He₄⁷⁺ as an even chain: a lower bound from the local energy, built term by term

An electron moves around these fixed nuclei, with positions (x, y, z) in bohr:
  1: charge 2 at (0, 0, −2.7)
  2: charge 2 at (0, 0, −0.9)
  3: charge 2 at (0, 0, 0.9)
  4: charge 2 at (0, 0, 2.7)
E is the ground-state energy. In atomic units, without the constant repulsion between the nuclei, H = −∇²/2 + V, where V is the sum over the nuclei of −(charge)/(distance from the nucleus). Write Δ for ∇².
A variational calculation with many Gaussians gives E ≈ −4.972 (computed). The task is to prove a lower bound without a basis set.

Terms that are alike share a coefficient, and are written as sums:
  Σ is over all the nuclei
  Σ_A is over nuclei 1 and 4
  Σ_B is over nuclei 2 and 3
  Σ_K is over the pairs (1, 2) and (4, 3), 1.8 apart
  Σ_L is over the pair (2, 3), 1.8 apart
Inside a sum, a is the electron's distance from the first nucleus and b from the second. So |∇a| = 1 and Δa = 2/a, and c = ∇a·∇b is the cosine of the angle between the directions to the two nuclei. Also r² = x² + y² + z².

The local energy of φ = exp(−S) is
  W = Hφ/φ = V + ΔS/2 − |∇S|²/2.
For any state ψ, integration by parts gives ⟨ψ|H − W|ψ⟩ = ∫|∇ψ − ψ∇φ/φ|²/2 ≥ 0, so E ≥ inf W (Barta's inequality). Here S must be finite inside the region. It may have cusps, but no kink across a surface, which would add a delta function to W. W is concave in the coefficients of S, so optimizing them is a convex problem with one constraint for each configuration, and only a few constraints are active. Adding a multiple of f to S changes W at the rate Δf/2 − ∇S·∇f. It can raise the best bound by at most its coefficient times the sum of these rates, weighted by the active constraints' Lagrange multipliers. Limits are for ε → 0⁺. Where W diverges, the constraint is that its leading coefficient is not negative, and the rates are those of that coefficient. The rates use the printed coefficients. Multipliers and optimized values are only computed. The multipliers add up to 1, apart from those where W diverges, and negligible ones are left out. “Proved” means that W ≥ the bound was verified for all configurations by interval arithmetic on boxes, with 1/r as a coordinate far away, and with each pole bounded through its coefficient. Proved bounds are rounded down, and the gaps and their percentages come from the bounds and E as printed.

Start with S = α Σ_A(a) + β Σ_B(a), a product of orbitals on all the nuclei. W's poles at the nuclei must not be negative, so α ≥ 2 and β ≥ 2. But far away all the ∇a are parallel, so |∇S|² tends to at least 64, and the best bound is only −32. S needs each cusp only near its own nucleus.

Each new term comes from a scan of simple ones, with additive constants sized from the variational calculation. Every candidate in turn is added, with all the coefficients roughly optimized, and one is picked by how close its bound comes to the computed E, with a penalty for a long formula. The other candidates shown are sampled afterwards, favouring those that gain, but leaving out any that beat it or nearly tie. Pairs of the candidates shown are tried too, though some may be skipped. A pair is kept only if it looks clearly better than those tried that include the term picked and have no tiny coefficient. The search also tries dropping a term that it added earlier, or changing any additive constant in it. These tries are reported only when they are adopted.

Round 1. About 110 candidates are tried for a term γf, including these:
  f = Σ_K(1/(a² + b²)), Δf = Σ_K(−12/(a² + b²)² + 8a²/(a² + b²)³ + 8b²/(a² + b²)³ + 16abc/(a² + b²)³).
  f = Σ_L(ln(0.5 + ab)), Δf = Σ_L(2a/(b(0.5 + ab)) + 2b/(a(0.5 + ab)) + 2c/(0.5 + ab) − a²/(0.5 + ab)² − b²/(0.5 + ab)² − 2abc/(0.5 + ab)²).
  f = z²/(0.5 + r²), Δf = 2/(0.5 + r²) − 14z²/(0.5 + r²)² + 8r²z²/(0.5 + r²)³.
  f = ln(0.5 Σ_A(exp(−1.5a)) + Σ_B(exp(−1.5a))).
  f = Σ_A(a²/(2 + a)), Δf = Σ_A(6/(2 + a) − 6a/(2 + a)² + 2a²/(2 + a)³).
  f = 1/Σ(a), for which, with m for the sum, ∇m = Σ((1)∇a), Δm = Σ(2/a) and Δf = 2|∇m|²/m³ − Δm/m².
  f = Σ_K(ln(a + b)), Δf = Σ_K(2/(a(a + b)) + 2/(b(a + b)) − 2(1 + c)/(a + b)²).
With all the coefficients optimized again:
  f | best γ | bound
  Σ_K(1/(a² + b²)) | no gain (meaning under about 1% of what is left to gain)
  Σ_L(ln(0.5 + ab)) | 1.7 | −8.06
  z²/(0.5 + r²) | no gain
  ln(0.5 Σ_A(exp(−1.5a)) + Σ_B(exp(−1.5a))) | −1.4 | −5.07
  Σ_A(a²/(2 + a)) | −8.5 | −7.29
  1/Σ(a) | −230 | −9.09
  Σ_K(ln(a + b)) | 6.1 | −10.31
Keep ln(0.5 Σ_A(exp(−1.5a)) + Σ_B(exp(−1.5a))), so that S = α Σ_A(a) + β Σ_B(a) + γ ln(0.5 Σ_A(exp(−1.5a)) + Σ_B(exp(−1.5a))).
With γ = −1.44, β = 0.05 and α = 0.2, E ≥ −5.075 is proved, which leaves a gap of 0.10 to the computed E.
At the optimum, the active constraints are:
  (1) (0.49, 0, 0.92), 0.49 from nucleus 3: multiplier 1
  (2) (ε, 0, 0.9), on nucleus 3: εW → β − 1.36γ − 2 (to three digits), multiplier 0.19

Round 2. About 110 candidates are tried for a term δf, including these:
  f = ln(1.5 Σ_A(exp(−1.5a)) + Σ_B(exp(−1.5a))).
  f = Σ_A(ln(0.5 + a²)), Δf = Σ_A(6/(0.5 + a²) − 4a²/(0.5 + a²)²).
  f = ln(Σ(exp(−1.5a))), for which, with m for the sum, ∇m = Σ((−1.5 exp(−1.5a))∇a), Δm = Σ((2.25 − 3/a) exp(−1.5a)) and Δf = Δm/m − |∇m|²/m².
  f = ln(Σ(1/(3 + a)²)), for which, with m for the sum, ∇m = Σ((−2/(3 + a)³)∇a), Δm = Σ(6/(3 + a)⁴ − 4/(a(3 + a)³)) and Δf = Δm/m − |∇m|²/m².
One more from the sample is left out, because its weighted sum of rates is unreliable.
With all the coefficients optimized again:
  f | rates at (1), (2) | weighted sum | best δ | bound
  ln(1.5 Σ_A(exp(−1.5a)) + Σ_B(exp(−1.5a))) | 0.38, −1.3 | 0.13 | 0.41 | −5.027
  Σ_A(ln(0.5 + a²)) | −0.17, 0 | −0.17 | −0.21 | −5.037
  ln(Σ(exp(−1.5a))) | 0.33, −1.3 | 0.083 | 0.79 | −5.023
  ln(Σ(1/(3 + a)²)) | 0.14, −0.34 | 0.075 | 0.73 | −5.032
Keep ln(Σ(exp(−1.5a))), so that S = α Σ_A(a) + β Σ_B(a) + γ ln(0.5 Σ_A(exp(−1.5a)) + Σ_B(exp(−1.5a))) + δ ln(Σ(exp(−1.5a))).
With δ = 0.8, γ = −2.235, β = 0.015 and α = 0.26, E ≥ −5.024 is proved, which leaves a gap of 0.052.
At the optimum, the active constraints are:
  (1) (0.45, 0, 0.8), 0.46 from nucleus 3: multiplier 0.72
  (2) (0.7, 0, 1.6), 0.99 from nucleus 3: multiplier 0.28
  (3) (ε, 0, 0.9), on nucleus 3: εW → β − 1.36γ − 1.32δ − 2 (to three digits), multiplier 0.28

Round 3. About 100 candidates are tried for a term ηf, including these:
  f = Σ_L(1/(a² + b²)), Δf = Σ_L(−12/(a² + b²)² + 8a²/(a² + b²)³ + 8b²/(a² + b²)³ + 16abc/(a² + b²)³).
  f = Σ_K(b/(2 + a)), Δf = Σ_K(2/(b(2 + a)) − 2b/(a(2 + a)²) − 2c/(2 + a)² + 2b/(2 + a)³).
  f = ln(Σ(1/(0.2 + a²))), for which, with m for the sum, ∇m = Σ((−2a/(0.2 + a²)²)∇a), Δm = Σ(8a²/(0.2 + a²)³ − 6/(0.2 + a²)²) and Δf = Δm/m − |∇m|²/m².
  f = Σ_K(ln(a + b)).
  f = Σ_L(ab/(a + b)), Δf = Σ_L(2a/(b(a + b)) + 2b/(a(a + b)) + 2c/(a + b) − 2a(2 + c)/(a + b)² − 2b(2 + c)/(a + b)² + 4ab(1 + c)/(a + b)³).
One more from the sample is left out, because its weighted sum of rates is unreliable.
With all the coefficients optimized again:
  f | rates at (1), (2), (3) | weighted sum | best η | bound
  Σ_L(1/(a² + b²)) | 0.10, 0.20, 0 | 0.13 | 0.031 | −5.021
  Σ_K(b/(2 + a)) | 0.039, −0.43, 0.26 | −0.020 | −0.54 | −5.014
  ln(Σ(1/(0.2 + a²))) | 0.18, 1.6, 0 | 0.58 | no gain
  Σ_K(ln(a + b)) | −0.20, −0.54, 0.56 | −0.14 | −0.18 | −5.007
  Σ_L(ab/(a + b)) | −0.164, −0.644, 1.00 | −0.018 | no gain
Keep Σ_K(ln(a + b)), so that S = α Σ_A(a) + β Σ_B(a) + γ ln(0.5 Σ_A(exp(−1.5a)) + Σ_B(exp(−1.5a))) + δ ln(Σ(exp(−1.5a))) + η Σ_K(ln(a + b)).
With η = −0.18, δ = 0.67, γ = −2.195, β = −0.0018 and α = 0.325, E ≥ −5.008 is proved, which leaves a gap of 0.036.
At the optimum, the active constraints are:
  (1) (0.53, 0, 0.61), 0.60 from nucleus 3: multiplier 0.58
  (2) (0.75, 0, 1.32), 0.86 from nucleus 3: multiplier 0.32
  (3) (0, 0, 1.6), 0.70 from nucleus 3: multiplier 0.1
  (4) (ε, 0, 0.9), on nucleus 3: εW → β − 1.36γ − 1.32δ + 0.556η − 2 (to three digits), multiplier 0.56

Round 4. About 100 candidates are tried for a term ζf, including these:
  f = Σ_K((a − b)³), Δf = Σ_K(−6a²/b + 30a + 6b²/a − 30b − 12ac + 12bc).
  f = ln(Σ(1/(1 + a²))), for which, with m for the sum, ∇m = Σ((−2a/(1 + a²)²)∇a), Δm = Σ(8a²/(1 + a²)³ − 6/(1 + a²)²) and Δf = Δm/m − |∇m|²/m².
  f = Σ_K(ln(1 + (a − b)²)), Δf = Σ_K(4(a − b)/(a(1 + (a − b)²)) − 4(a − b)/(b(1 + (a − b)²)) + 4(1 − c)/(1 + (a − b)²) + 8(a − b)²(c − 1)/(1 + (a − b)²)²).
  f = ln(Σ(1/(0.2 + a²))).
  f = Σ_L((a − b)⁴), Δf = Σ_L(8(a − b)³/a − 8(a − b)³/b + 24(1 − c)(a − b)²).
  f = ln(2 Σ_A(exp(−4a)) + Σ_B(exp(−4a))).
  f = Σ_B(ln(0.1 + a²)), Δf = Σ_B(6/(0.1 + a²) − 4a²/(0.1 + a²)²).
With all the coefficients optimized again:
  f | rates at (1), (2), (3), (4) | weighted sum | best ζ | bound
  Σ_K((a − b)³) | 0.93, 7.1, 4.4, −9.7 | −2.2 | −0.0013 | −5.006
  ln(Σ(1/(1 + a²))) | 0.066, 0.72, −0.37, 0 | 0.23 | 0.018 | −5.005
  Σ_K(ln(1 + (a − b)²)) | −0.36, 1.9, 4.2, −0.85 | 0.34 | 0.033 | −4.999
  ln(Σ(1/(0.2 + a²))) | 1.2, 2.0, 0.92, 0 | 1.4 | 0.010 | −5.002
  Σ_L((a − b)⁴) | 16, 5.3, −24, −23 | −4.3 | −0.00049 | −5.006
  ln(2 Σ_A(exp(−4a)) + Σ_B(exp(−4a))) | 0.91, 4.7, 4.1, −4.0 | 0.20 | 0.0095 | −5.006
  Σ_B(ln(0.1 + a²)) | −1.4, −3.9, −2.5, 0 | −2.3 | −0.0060 | −5.003
Keep Σ_K(ln(1 + (a − b)²)), so that S = α Σ_A(a) + β Σ_B(a) + γ ln(0.5 Σ_A(exp(−1.5a)) + Σ_B(exp(−1.5a))) + δ ln(Σ(exp(−1.5a))) + η Σ_K(ln(a + b)) + ζ Σ_K(ln(1 + (a − b)²)).
With ζ = 0.033, η = −0.15, δ = 0.83, γ = −2.33, β = 0.0367 and α = 0.268, E ≥ −5.001 is proved, which leaves a gap of 0.029.
At the optimum, the active constraints are:
  (1) (0.5, 0, 0.64), 0.56 from nucleus 3: multiplier 0.72
  (2) (0, 0, 1.5), 0.60 from nucleus 3: multiplier 0.17
  (3) (0, 0, 3.25), 0.55 from nucleus 4: multiplier 0.08
  (4) (0, 0, 0.96), 0.060 from nucleus 3: multiplier 0.02
  (5) (0, 0, 1.9), 0.80 from nucleus 4: multiplier 0.01
  (6) (ε, 0, 0.9), on nucleus 3: εW → β − 1.36γ − 1.32δ + 0.556η − 0.849ζ − 2 (to three digits), multiplier 0.11

Round 5. About 90 candidates are tried for a term κf, including these:
  f = ln(Σ(1/(0.2 + a²))).
  f = ln(Σ(1/(1 + a²))).
  f = Σ_L(ln(0.5 + ab)).
  f = ln(0.5 Σ_A(exp(−4a)) + Σ_B(exp(−4a))).
  f = Σ_L(ln(0.1 + ab)), Δf = Σ_L(2a/(b(0.1 + ab)) + 2b/(a(0.1 + ab)) + 2c/(0.1 + ab) − a²/(0.1 + ab)² − b²/(0.1 + ab)² − 2abc/(0.1 + ab)²).
  f = Σ_A(a²/(2 + a)).
With all the coefficients optimized again:
  f | rates at (1), (2), (3), (4), (5), (6) | weighted sum | best κ | bound
  ln(Σ(1/(0.2 + a²))) | 0.94, 0.98, 2.4, −12, −0.27, 0 | 0.79 | 0.015 | −4.9953
  ln(Σ(1/(1 + a²))) | −0.033, −0.39, 0.64, −1.7, −0.62, 0 | −0.079 | no gain
  Σ_L(ln(0.5 + ab)) | −0.62, −1.3, −1.6, 41, −0.55, 3.6 | 0.42 | no gain
  ln(0.5 Σ_A(exp(−4a)) + Σ_B(exp(−4a))) | 0.41, 1.3, 3.6, −58, 3.2, −4.0 | −0.76 | −0.0042 | −4.9981
  Σ_L(ln(0.1 + ab)) | −1.2, −2.0, −1.7, 91, −0.72, 18 | 2.5 | no gain
  Σ_A(a²/(2 + a)) | 0.20, 0.35, −2.5, 0.40, 0.59, 0 | 0.017 | 0.11 | −4.9976
Keep ln(Σ(1/(0.2 + a²))), so that S = α Σ_A(a) + β Σ_B(a) + γ ln(0.5 Σ_A(exp(−1.5a)) + Σ_B(exp(−1.5a))) + δ ln(Σ(exp(−1.5a))) + η Σ_K(ln(a + b)) + ζ Σ_K(ln(1 + (a − b)²)) + κ ln(Σ(1/(0.2 + a²))).
With κ = 0.014, ζ = 0.03, η = −0.15, δ = 0.84, γ = −2.363, β = 0.029 and α = 0.277, E ≥ −4.996 is proved, which leaves a gap of 0.024.
At the optimum, the active constraints are:
  (1) (0.41, 0, 0.63), 0.49 from nucleus 3: multiplier 0.59
  (2) (0.8, 0, 1.4), 0.94 from nucleus 3: multiplier 0.2
  (3) (0, 0, 1.12), 0.22 from nucleus 3: multiplier 0.12
  (4) (0, 0, 3.3), 0.60 from nucleus 4: multiplier 0.05
  (5) (0, 0, 1.86), 0.84 from nucleus 4: multiplier 0.04

Round 6. About 90 candidates are tried for a term νf, including these:
  f = Σ_K(1/(a² + b²)).
  f = Σ_K(ln(0.5 + ab)), Δf = Σ_K(2a/(b(0.5 + ab)) + 2b/(a(0.5 + ab)) + 2c/(0.5 + ab) − a²/(0.5 + ab)² − b²/(0.5 + ab)² − 2abc/(0.5 + ab)²).
  f = Σ_L(ab/(a + b)).
  f = Σ_K(ln(0.1 + ab)), Δf = Σ_K(2a/(b(0.1 + ab)) + 2b/(a(0.1 + ab)) + 2c/(0.1 + ab) − a²/(0.1 + ab)² − b²/(0.1 + ab)² − 2abc/(0.1 + ab)²).
With all the coefficients optimized again:
  f | rates at (1), (2), (3), (4), (5) | weighted sum | best ν | bound
  Σ_K(1/(a² + b²)) | 0.22, 0.26, −1.3, 0.46, −2.1 | −0.035 | no gain
  Σ_K(ln(0.5 + ab)) | −0.13, −1.8, 1.5, −3.8, 0.35 | −0.43 | −0.019 | −4.9901
  Σ_L(ab/(a + b)) | −0.16, −0.73, 1.7, −1.3, −0.15 | −0.11 | −0.050 | −4.9923
  Σ_K(ln(0.1 + ab)) | −0.97, −2.2, 1.8, −4.9, 0.71 | −1.0 | −0.0026 | −4.9932
Keep Σ_K(ln(0.5 + ab)), so that S = α Σ_A(a) + β Σ_B(a) + γ ln(0.5 Σ_A(exp(−1.5a)) + Σ_B(exp(−1.5a))) + δ ln(Σ(exp(−1.5a))) + η Σ_K(ln(a + b)) + ζ Σ_K(ln(1 + (a − b)²)) + κ ln(Σ(1/(0.2 + a²))) + ν Σ_K(ln(0.5 + ab)).
With ν = −0.02, κ = 0.02, ζ = 0.041, η = −0.145, δ = 0.78, γ = −2.329, β = 0.049 and α = 0.25, E ≥ −4.9907 is proved, which leaves a gap of 0.019.

So far, S = 0.25 Σ_A(a) + 0.049 Σ_B(a) − 2.329 ln(0.5 Σ_A(exp(−1.5a)) + Σ_B(exp(−1.5a))) + 0.78 ln(Σ(exp(−1.5a))) − 0.145 Σ_K(ln(a + b)) + 0.041 Σ_K(ln(1 + (a − b)²)) + 0.02 ln(Σ(1/(0.2 + a²))) − 0.02 Σ_K(ln(0.5 + ab))
gives E ≥ −4.9907. The gap is 0.38% of the binding energy, −E.

The search went further. Those steps are left out, as each gained little or was not proved, but they did lead to a better bound. The best one proved is E ≥ −4.9897, which leaves a gap of 0.018, and comes from
  S = 0.232 Σ_A(a) + 0.0517 Σ_B(a) − 2.331 ln(0.5 Σ_A(exp(−1.5a)) + Σ_B(exp(−1.5a))) + 0.76 ln(Σ(exp(−1.5a))) − 0.15 Σ_K(ln(a + b)) + 0.05 Σ_K(ln(1 + (a − b)²)) + 0.023 ln(Σ(1/(0.2 + a²))) − 0.02 Σ_K(ln(0.5 + ab)) + 0.01 Σ_L((a − b)²/(a + b)²).